Ground-state bootstrap of a triangle of quartic oscillators

On the whole of ℝ³, with ħ = 1, H = ½(p_x² + p_y² + p_z²) + V and
  V = 0.5(x² + y² + z²) + 0.5(x⁴ + y⁴ + z⁴) + 0.25(xy + xz + yz).
Bound the ground energy E₀ on both sides.

Bounds, including derived ones, are rounded outwards (lower ones down, upper ones up). Widths and growth factors come from the printed numbers, and keep two significant digits.

Expanded, V = 0.5x⁴ + 0.5y⁴ + 0.5z⁴ + 0.5x² + 0.25xy + 0.25xz + 0.5y² + 0.25yz + 0.5z². The ground state is invariant under (x, y, z) → (−x, −y, −z), (y, z) → (z, y) and (x, y) → (y, x). The partial derivatives of V are
  V_x = 2x³ + x + 0.25y + 0.25z
  V_y = 2y³ + 0.25x + y + 0.25z
  V_z = 2z³ + 0.25x + 0.25y + z
Stationarity, ⟨[H, O]⟩ = 0, gives
  O = xp_x: ⟨p_x²⟩ = 2⟨x⁴⟩ + ⟨x²⟩ + 0.25⟨xy⟩ + 0.25⟨xz⟩
So E₀ = ⟨ε⟩, with ε = 1.5x⁴ + 1.5y⁴ + 1.5z⁴ + x² + 0.5xy + 0.5xz + y² + 0.5yz + z².

Every state has ⟨O†O⟩ ≥ 0, and the ground state also has ⟨O†[H, O]⟩ ≥ 0, as O cannot lower its energy. For O = ∂_x + W, with a polynomial W, these are ⟨P⟩ ≥ 0 and ⟨N⟩ ≥ 0, where
  P = xV_x + W² − W_x, N = ½V_xx − 2WV_x + 0.5|∇W|², and likewise in the other variables.

From below:
  O = ∂_x + 1.3x + 0.1y + 0.1z: P₁ = 2x⁴ + 2.69x² + 0.51xy + 0.51xz + 0.01y² + 0.02yz + 0.01z² − 1.3
  O = ∂_y + 0.1x + 1.3y + 0.1z: P₂ = 2y⁴ + 0.01x² + 0.51xy + 0.02xz + 2.69y² + 0.51yz + 0.01z² − 1.3
  O = ∂_z + 0.1x + 0.1y + 1.3z: P₃ = 2z⁴ + 0.01x² + 0.02xy + 0.51xz + 0.01y² + 0.51yz + 2.69z² − 1.3
  ε − 0.5P₁ − 0.5P₂ − 0.5P₃ = 0.5x⁴ + 0.5y⁴ + 0.5z⁴ − 0.355x² − 0.02xy − 0.02xz − 0.355y² − 0.02yz − 0.355z² + 1.95
This equals 1.73 + vᵀGv, where the positive pivots of G's Gaussian elimination show that it is a sum of squares:
  v = (z², yz, y², xz, xy, x², 1), G = [0.5, 0, −0.02, 0, 0.012, −0.02, −0.1775; 0, 0.04, 0, −0.012, −0.012, 0.012, −0.01; −0.02, 0, 0.5, 0.012, 0, −0.02, −0.1775; 0, −0.012, 0.012, 0.04, −0.012, 0, −0.01; 0.012, −0.012, 0, −0.012, 0.04, 0, −0.01; −0.02, 0.012, −0.02, 0, 0, 0.5, −0.1775; −0.1775, −0.01, −0.1775, −0.01, −0.01, −0.1775, 0.22], pivots ≈ 0.50, 0.040, 0.50, 0.036, 0.029, 0.49, 0.0090
Hence E₀ ≥ 1.73.

From above:
  O = ∂_x + 2x: N₄ = −8x⁴ − x² − xy − xz + 2.5
  O = ∂_y + 2y: N₅ = −8y⁴ − xy − y² − yz + 2.5
  O = ∂_z + 2z: N₆ = −8z⁴ − xz − yz − z² + 2.5
  −ε − 0.3N₄ − 0.3N₅ − 0.3N₆ = 0.9x⁴ + 0.9y⁴ + 0.9z⁴ − 0.7x² + 0.1xy + 0.1xz − 0.7y² + 0.1yz − 0.7z² − 2.25
This equals −2.72 + vᵀGv:
  v = (z², yz, y², xz, xy, x², 1), G = [0.9, 0, −0.035, 0, −0.0577, −0.035, −0.35; 0, 0.07, 0, 0.0577, 0.0577, −0.0577, 0.05; −0.035, 0, 0.9, −0.0577, 0, −0.035, −0.35; 0, 0.0577, −0.0577, 0.07, 0.0577, 0, 0.05; −0.0577, 0.0577, 0, 0.0577, 0.07, 0, 0.05; −0.035, −0.0577, −0.035, 0, 0, 0.9, −0.35; −0.35, 0.05, −0.35, 0.05, 0.05, −0.35, 0.47], pivots ≈ 0.90, 0.070, 0.90, 0.019, 0.013, 0.71, 0.016
Hence E₀ ≤ 2.72.

Give weight 1 to x, y and z and weight 2 to each momentum. Both conditions, for all O up to a total weight, and stationarity, for products of two such O, form a semidefinite program in the moments. Its least and greatest ⟨H⟩ bound E₀, and its duals are checked exactly. The width between the bounds is relative to the zero-point energy, E₀ − min V ≈ 2.08.

constraints | free moments | lower | upper | width | seconds
⟨V⟩ with position moments only | 6 | −0.0001 | none | — | 0.03
weight 2, without ⟨O†[H, O]⟩ ≥ 0 | 6 | 1.76 | none | — | 0.04
weight 2 (13 operators) | 6 | 1.76 | 2.63 | 0.42 | 0.06
weight 3 (32 operators) | 15 | 2.0814 | 2.110 | 0.014 | 0.2
weight 4 (71 operators) | 29 | 2.0833666 | 2.08367 | 1.5×10⁻⁴ | 0.6
weight 5 (140 operators) | 54 | 2.08337326 | 2.08337348 | 1.1×10⁻⁷ | 3

Trial states give E₀ ≤ 2.0886 (Hartree product) and E₀ ≤ 2.08337327 (24 oscillator states a variable). The bootstrap's upper bound passes the first at weight 4.

With constraints left out at weight 4, each bound's distance from the opposite end of the best interval, [2.08337326, 2.08337327], grows by the factor in brackets:

restriction | lower | upper
momenta appear in no product | 2.0771 (×940) | 2.61 (×1800)
no product of two momenta | 2.083318 (×8.3) | 2.08368 (×1.0)
no O above weight 2 mixes three variables | 2.0833666 (×1.0) | 2.08367 (×1.0)
⟨O†O⟩ only without momenta | 1.82 (×39000) | 2.143 (×200)
⟨O†O⟩ only to weight 3 | 2.0814 (×300) | 2.0897 (×21)

The same constraints bound other means. The further columns are uncertified.

mean of | certified at weight 4 | a loose optimum at weight 2, without ⟨O†[H, O]⟩ ≥ 0 | Hartree product state
x² | [0.30704, 0.30734] | 0.3817 | 0.31
xy | [−0.01350, −0.01342] | −0.025 | 0 within 10⁻⁴
x⁴ | [0.26257, 0.26282] | 0.1457 | 0.26
p_x² | [0.82574, 0.82596] | 0.66 | 0.83

The loose optimum has ⟨x⁴⟩/⟨x²⟩² = 1.00, as if |x| took a single value, while the true ratio is in [2.779, 2.788]. The covariance of x and y is in [−0.01350, −0.01342], so they are anticorrelated. The variance of x is at least 0.307, so the dipole sum rule makes its polarizability at least 4 × 0.307² ≥ 0.376.